Lower bounds from smaller clusters, for a negative biexciton with hole masses 10 and 1 and electron masses 2, 2 and 1 in a plane

Five point charges move in a continuous plane, with H = Σ pᵢ²/2mᵢ + Σᵢ<ⱼ qᵢqⱼ/rᵢⱼ and ħ = 1. Particles 1 to 5 have charges +1, −1, −1, +1, −1 and masses 10, 2, 2, 1, 1. E is the bottom of the spectrum, at zero total momentum, with identical particles symmetric in space. Labels such as 12 name groups of particles. Bound E by splitting H.

Bounds are rounded outwards (lower ones down, upper ones up). Gaps, and percentages of them, come from the printed numbers.

If H is split into pieces, E is at least the sum of their ground energies. An attraction −g/r with kinetic energy νk²/2, where the momentum k is conjugate to the separation, has the ground energy −2g²/ν. An isolated pair has ν = 1/mᵢ + 1/mⱼ:
attracting pairs | g | ν | energy alone
12, 13 | 1 | 0.6 | −10/3
15 | 1 | 1.1 | −20/11
24, 34 | 1 | 1.5 | −4/3
45 | 1 | 2 | −1

Drop the repulsions (14, 23, 25, 35) and divide each particle's kinetic energy equally among its attractions. Rounded down, the pairs get ν₁₂ = ν₁₃ = 0.2833; ν₁₅ = 8/15; ν₂₄ = ν₃₄ = 7/12; ν₄₅ = 5/6, so E ≥ −2[2 × 1/0.2833 + 1/(8/15) + 2 × 1/(7/12) + 1/(5/6)] ≥ −27.127. Better, particle 1 gives 0.41 to 12, 0.41 to 13 and 0.18 to 15; 2 gives 0.95 to 12 and 0.05 to 24; 3 gives 0.95 to 13 and 0.05 to 34; 4 gives 0.49 to 24, 0.49 to 34 and 0.02 to 45; 5 gives 0.5 to 15 and 0.5 to 45. Then ν₁₂ = ν₁₃ = 0.516; ν₁₅ = 0.518; ν₂₄ = ν₃₄ = 0.515; ν₄₅ = 0.52, and E ≥ −2[2 × 1/0.516 + 1/0.518 + 2 × 1/0.515 + 1/0.52] ≥ −23.227.

At zero total momentum p₁ can be eliminated, and any combination Σcₙpₙ with cⱼ − cᵢ = 1 (and c₁ = 0) is conjugate to the separation of i and j. A semidefinite program picks
k₁₂ = p₂ + 0.129p₃ + 0.32p₄ + 0.158p₅, ν₁₂ = 0.512
k₁₃ = 0.129p₂ + p₃ + 0.32p₄ + 0.158p₅, ν₁₃ = 0.512
k₁₅ = 0.07p₂ + 0.07p₃ + 0.192p₄ + p₅, ν₁₅ = 0.77
k₂₄ = −0.295p₂ + 0.083p₃ + 0.705p₄ + 0.12p₅, ν₂₄ = 0.777
k₃₄ = 0.083p₂ − 0.295p₃ + 0.705p₄ + 0.12p₅, ν₃₄ = 0.777
k₄₅ = −0.049p₂ − 0.049p₃ − 0.453p₄ + 0.547p₅, ν₄₅ = 0.936
To three decimals, Σνk² is 0.6p₂² + 0.6p₃² + 1.098p₄² + 1.098p₅² + 0.2p₂·p₃ + 0.2p₂·p₄ + 0.201p₂·p₅ + 0.2p₃·p₄ + 0.201p₃·p₅ + 0.198p₄·p₅, and twice the kinetic energy is 0.6p₂² + 0.6p₃² + 1.1p₄² + 1.1p₅² + 0.2p₂·p₃ + 0.2p₂·p₄ + 0.2p₂·p₅ + 0.2p₃·p₄ + 0.2p₃·p₅ + 0.2p₄·p₅. Unrounded, the latter minus the former is positive semidefinite. So E ≥ −2[2 × 1/0.512 + 1/0.77 + 2 × 1/0.777 + 1/0.936] ≥ −17.695.

A triple can also keep part of a repulsion. Each takes a positive part of the kinetic form, which fixes its three ν (rounded here, with their shares of the isolated values; the rest of each is spent in triples that lack that pair). Its energy is at least inf (hφ)/φ for its Hamiltonian h and any φ > 0 (Barta). Here log φ is a polynomial of 255 terms in compactified distances, and Bernstein expansions verify the infimum. With optimized shares:
123: potential −0.48/r₁₂ − 0.48/r₁₃ + 0.59/r₂₃, with ν₁₂ = 0.2604 (43%), ν₁₃ = 0.2604 (43%), ν₂₃ = 0.2766 (28%). Its pair 12 alone would have −1.770, and the triple is above −1.8013.
125 (and likewise 135): potential −0.28/r₁₂ − 0.445/r₁₅ + 0.44/r₂₅, with ν₁₂ = 0.1620 (27%), ν₁₅ = 0.3970 (36%), ν₂₅ = 0.3308 (22%). Its pair 15 alone would have −0.9976, and the triple is above −1.0132.
124 (and likewise 134): potential −0.24/r₁₂ − 0.38/r₂₄ + 0.43/r₁₄, with ν₁₂ = 0.1590 (27%), ν₂₄ = 0.3826 (26%), ν₁₄ = 0.0645 (5.9%). Its pair 24 alone would have −0.7548, and the triple is above −0.7654.
234: potential −0.27/r₂₄ − 0.27/r₃₄ + 0.41/r₂₃, with ν₂₄ = 0.3030 (20%), ν₃₄ = 0.3030 (20%), ν₂₃ = 0.0009 (0.090%). Its pair 24 alone would have −0.4812, and the triple is above −0.4841.
245 (and likewise 345): potential −0.35/r₂₄ − 0.435/r₄₅ + 0.56/r₂₅, with ν₂₄ = 0.3674 (24%), ν₄₅ = 0.5619 (28%), ν₂₅ = 0.0472 (3.1%). Its pair 45 alone would have −0.6735, and the triple is above −0.6804.
145: potential −0.11/r₁₅ − 0.13/r₄₅ + 0.14/r₁₄, with ν₁₅ = 0.1491 (14%), ν₄₅ = 0.1932 (9.7%), ν₁₄ = 0.0067 (0.61%). Its pair 45 alone would have −0.1749, and the triple is above −0.2022.
So E ≥ −1.8013 − 2 × 1.0132 − 2 × 0.7654 − 0.4841 − 2 × 0.6804 − 0.2022 ≥ −7.406.

From above, 300 correlated Gaussians give E ≤ −5.221, in ball arithmetic. Relative to that energy:
pieces | E ≥ | gap | seconds
pairs, equal shares | −27.127 | 420% | –
pairs, tuned shares | −23.227 | 345% | –
pairs, mixed momenta | −17.695 | 239% | 0.05
triples | −7.406 | 42% | 210
Thus −7.406 ≤ E ≤ −5.221, from the row for triples. Triples close 82% of the gap that pairs leave.

The rest is uncertified. The triples' own trial energies add up to −7.307, so up to about 4.5% of their gap comes from bounding them, and the rest from the splitting. With the repulsions dropped, the best triples would give about −16.9. In the Gaussian state the repulsion is 1.71 (14), 2.05 (23) and 1.68 (25, 35), or 44% of the pairs' gap of 12.474. Each triple's mean in that state exceeds its bound. The last column is the loss, relative to |E|, of the best splitting without that triple and its copies.
triple | mean | excess, over all copies | loss without it
123 | −1.6475 | 0.1538 | 22%
125 (×2) | −0.8069 | 0.4126 | 19%
124 (×2) | −0.5521 | 0.4266 | 26%
234 | −0.0205 | 0.4636 | 8.2%
245 (×2) | −0.4282 | 0.5044 | 23%
145 | 0.0213 | 0.2235 | 1.2%

The relaxations' optimal ⟨1/r⟩, beside the Gaussian state's:
pairs | coupling | pairs' optimum | triples' optimum | Gaussians
12, 13 | −1 | 7.81 | 4.3 | 4.68
14 | +1 | dropped | 1.0 | 1.71
15 | −1 | 5.19 | 2.5 | 1.05
23 | +1 | dropped | 0.89 | 2.05
24, 34 | −1 | 5.15 | 2.4 | 2.14
25, 35 | +1 | dropped | 0.72 | 0.840
45 | −1 | 4.27 | 2.0 | 1.20